Handy–Bessis bounds for the triple well x⁶ − 2x⁴ + x²

A particle on the whole line has H = p² + V, with V = x⁶ − 2x⁴ + x² and ħ = 2m = 1. V has local minima of 0 at x ≈ 0 and ±1.00; local maxima of 0.148 at x ≈ ±0.577. Bound the lowest level, E₀.

Bounds, including derived ones, are rounded outwards (lower ones down, upper ones up). Widths come from the printed numbers.

The lowest state has no node, so μₜ = ∫xᵗψ dx are the moments of a positive measure. For a test function h, (H − E)h = R with
  R = −h″ + (x⁶ − 2x⁴ + x² − E)h.
At E = E₀, ∫Rψ dx = 0. Taking h = xᵗ for even t gives
  μₜ₊₆ − 2μₜ₊₄ + μₜ₊₂ − Eμₜ − t(t − 1)μₜ₋₂ = 0
With μ₀ = 1, in terms of E, μ₂ and μ₄,
  μ₆ = E − μ₂ + 2μ₄
  μ₈ = 2 + 2E − 2μ₂ + Eμ₂ + 3μ₄
  μ₁₀ = 4 + 3E + 9μ₂ + 2Eμ₂ + 4μ₄ + Eμ₄
  μ₁₂ = 6 + 4E + E² + 20μ₂ + 2Eμ₂ + 35μ₄ + 4Eμ₄
  μ₁₄ = 8 + 63E + 4E² − 25μ₂ + E²μ₂ + 178μ₄ + 10Eμ₄

Their Hankel matrix must be positive. For instance,
  μ₂μ₆ − μ₄² = Eμ₂ − μ₂² + 2μ₂μ₄ − μ₄² ≥ 0
  μ₄μ₈ − μ₆² = −E² + 2Eμ₂ + 2μ₄ − 2Eμ₄ − μ₂² + 2μ₂μ₄ + Eμ₂μ₄ − μ₄² ≥ 0
Where that fails, some h has R > 0, which the integral above forbids at E₀. At E = 0.3,
  h = x⁴ − 20x² + 110
  h″ = 12x² − 40
  R = x¹⁰ − 22x⁸ + 151x⁶ − 240.3x⁴ + 104x² + 7
R is positive, with minimum 0.58 at x ≈ ±1.02. As h > 0 too, the local energy E + R/h exceeds E, and E₀ > 0.3 (Barta).
At E = 1.2,
  h = x⁶ − 20x⁴ + 140x² − 260
  h″ = 30x⁴ − 240x² + 280
  R = x¹² − 22x¹⁰ + 181x⁸ − 561.2x⁶ + 654x⁴ − 188x² + 32
R is positive, with minimum 16 at x ≈ ±0.429. Here h changes sign at x ≈ ±1.69. Kept only where h < 0, so that hR < 0, the test function is a trial state of energy below E, so E₀ < 1.2.
The table has the best bounds found as more moments are used, each with an exactly checked h. Diagonalization guides the search for E. The interval's width is relative to the first excitation energy, E₁ − E₀ ≈ 2.31.

moments up to | largest parity block | E₀ | width | seconds
x⁶ | 2 | ≥ −0.1 | — | 0.02
x⁸ | 3 | ≥ −0.1 | — | 0.02
x¹⁰ | 3 | ≥ 0.45 | — | 0.03
x¹² | 4 | [0.68, 1.08] | 0.17 | 0.03
x¹⁴ | 4 | [0.68, 1.03] | 0.15 | 0.03
x¹⁶ | 5 | [0.68, 0.95] | 0.12 | 0.03
x²⁰ | 6 | [0.847, 0.867] | 0.0087 | 0.04
x²⁴ | 7 | [0.8559, 0.8599] | 0.0017 | 0.05
x²⁸ | 8 | [0.8563, 0.85751] | 5.2×10⁻⁴ | 0.06
x³² | 9 | [0.857277, 0.85744] | 7.1×10⁻⁵ | 0.07
x⁴⁰ | 11 | [0.8573240, 0.8573277] | 1.6×10⁻⁶ | 0.08

Any positive factor may multiply both the measure and the test function, which changes the recursion. With moments up to x¹⁶, and factors scaled to the diagonalized state's size:

factor | E₀ | width
exp(−0.2x²) | [0.73, 0.879] | 0.065
exp(−0.6x²) | [0.827, 0.908] | 0.035
exp(−1.5x²) | [0.79, 0.870] | 0.035
exp(−0.1x⁴) | [0.79, 0.876] | 0.037
exp(−0.3x⁴) | ≤ 0.91 | —
exp(−0.7x⁴) | ≤ 1.02 | —

With the factor exp(−1.5x²),
  R = −h″ + 6xh′ + (x⁶ − 2x⁴ − 8x² + 3 − E)h
  μₜ₊₆ − 2μₜ₊₄ − 8μₜ₊₂ + [3(2t + 1) − E]μₜ − t(t − 1)μₜ₋₂ = 0
At E = 0.84,
  h = x¹² − 9x¹⁰ + 13x⁸ + 20x⁶ + 100x⁴ + 174x² + 162
  h′ = 12x¹¹ − 90x⁹ + 104x⁷ + 120x⁵ + 400x³ + 348x
  h″ = 132x¹⁰ − 810x⁸ + 728x⁶ + 600x⁴ + 1200x² + 348
  R = x¹⁸ − 11x¹⁶ + 23x¹⁴ + 140.16x¹² − 735.44x¹⁰ + 1276.08x⁸ − 950.8x⁶ + 300x⁴ − 32.16x² + 1.92
R is positive, with minimum 0.42 at x ≈ ±0.788. Also h > 0, so E₀ > 0.84.
At E = 0.875,
  h = x¹⁰ − x⁸ − 5x⁶ − 20x⁴ − 36.2x² − 34
  h′ = 10x⁹ − 8x⁷ − 30x⁵ − 80x³ − 72.4x
  h″ = 90x⁸ − 56x⁶ − 150x⁴ − 240x² − 72.4
  R = x¹⁶ − 3x¹⁴ − 11x¹² + 60.125x¹⁰ − 96.325x⁸ + 63.775x⁶ − 14.9x⁴ + 0.675x² + 0.15
R is positive, with minimum 0.060 at x ≈ ±0.475. Here h changes sign at x ≈ ±2.02, so E₀ < 0.875.

moments up to | E₀ with this factor | width | seconds
x⁶ | ≥ −14.0 | — | 0.02
x⁸ | [−4.0, 3.4] | 3.2 | 0.02
x¹⁰ | [0.47, 1.8] | 0.58 | 0.02
x¹² | [0.76, 1.19] | 0.19 | 0.03
x¹⁴ | [0.76, 0.92] | 0.069 | 0.02
x¹⁶ | [0.79, 0.870] | 0.035 | 0.03
x²⁰ | [0.8558, 0.867] | 0.0048 | 0.05
x²⁴ | [0.8561, 0.85753] | 6.2×10⁻⁴ | 0.04
x²⁸ | [0.857298, 0.85749] | 8.3×10⁻⁵ | 0.04
x³² | [0.857308, 0.8573315] | 1.0×10⁻⁵ | 0.09
x⁴⁰ | [0.85732680, 0.85732716] | 1.6×10⁻⁷ | 0.1

Perturbation theory about the oscillator 1.44x², whose lowest state is exp(−0.6x²), multiplies that state by 1 + h₁ + h₂ + …, with
  h₁ = (403x² − 50x⁴ − 400x⁶)/5760
  h₂ = (606112385x² + 242932181x⁴ + 77101300x⁶ + 18270900x⁸ + 4680000x¹⁰ + 1440000x¹²)/597196800
Its partial sums, of the terms as rounded, compare with the best bounds on E₀ as follows.

order | energy term | sum | (sum − nearer bound)/(E₁ − E₀)
0 and 1 | 3053/2880 ≈ 1.060 | 1.060 | 0.088
2 | ≈ −2.030 | −0.970 | −0.79
3 | ≈ 44.075 | 43.105 | 18

Let E* be the lowest level for odd states. With test functions x exp(−1.5x²) h,
  R = −h″ + (6x − 2x⁻¹)h′ + (x⁶ − 2x⁴ − 8x² + 9 − E)h
  μₜ₊₆ − 2μₜ₊₄ − 8μₜ₊₂ + [3(2t + 3) − E]μₜ − t(t + 1)μₜ₋₂ = 0
  μ₆ = −9 + E + 8μ₂ + 2μ₄
  μ₈ = −12 + 2E − 5μ₂ + Eμ₂ + 12μ₄
  μ₁₀ = −96 + 12E + 74μ₂ + 2Eμ₂ + 7μ₄ + Eμ₄
At E = 3,
  h = x¹⁰ − 13x⁸ + 35x⁶ + 60x⁴ + 143x² + 145
  h′ = 10x⁹ − 104x⁷ + 210x⁵ + 240x³ + 286x
  h″ = 90x⁸ − 728x⁶ + 1050x⁴ + 720x² + 286
  R = x¹⁶ − 15x¹⁴ + 53x¹² + 160x¹⁰ − 1069x⁸ + 1785x⁶ − 1104x⁴ + 214x² + 12
R is positive, with minimum 4.2 at x ≈ ±0.750. Also h > 0, so E* > 3.
At E = 3.25,
  h = x⁸ − 2.8x⁶ − 4x⁴ − 12x² − 11.7
  h′ = 8x⁷ − 16.8x⁵ − 16x³ − 24x
  h″ = 56x⁶ − 84x⁴ − 48x² − 24
  R = x¹⁴ − 4.8x¹² − 6.4x¹⁰ + 72.15x⁸ − 144.6x⁶ + 118x⁴ − 39.4x² + 4.725
R is positive, with minimum 0.19 at x ≈ ±0.551. Here h changes sign at x ≈ ±2.11, so E* < 3.25.
Moments up to x⁴⁰ put E* in [3.16687255, 3.16687323], and E* − E₀ in [2.30954539, 2.30954643].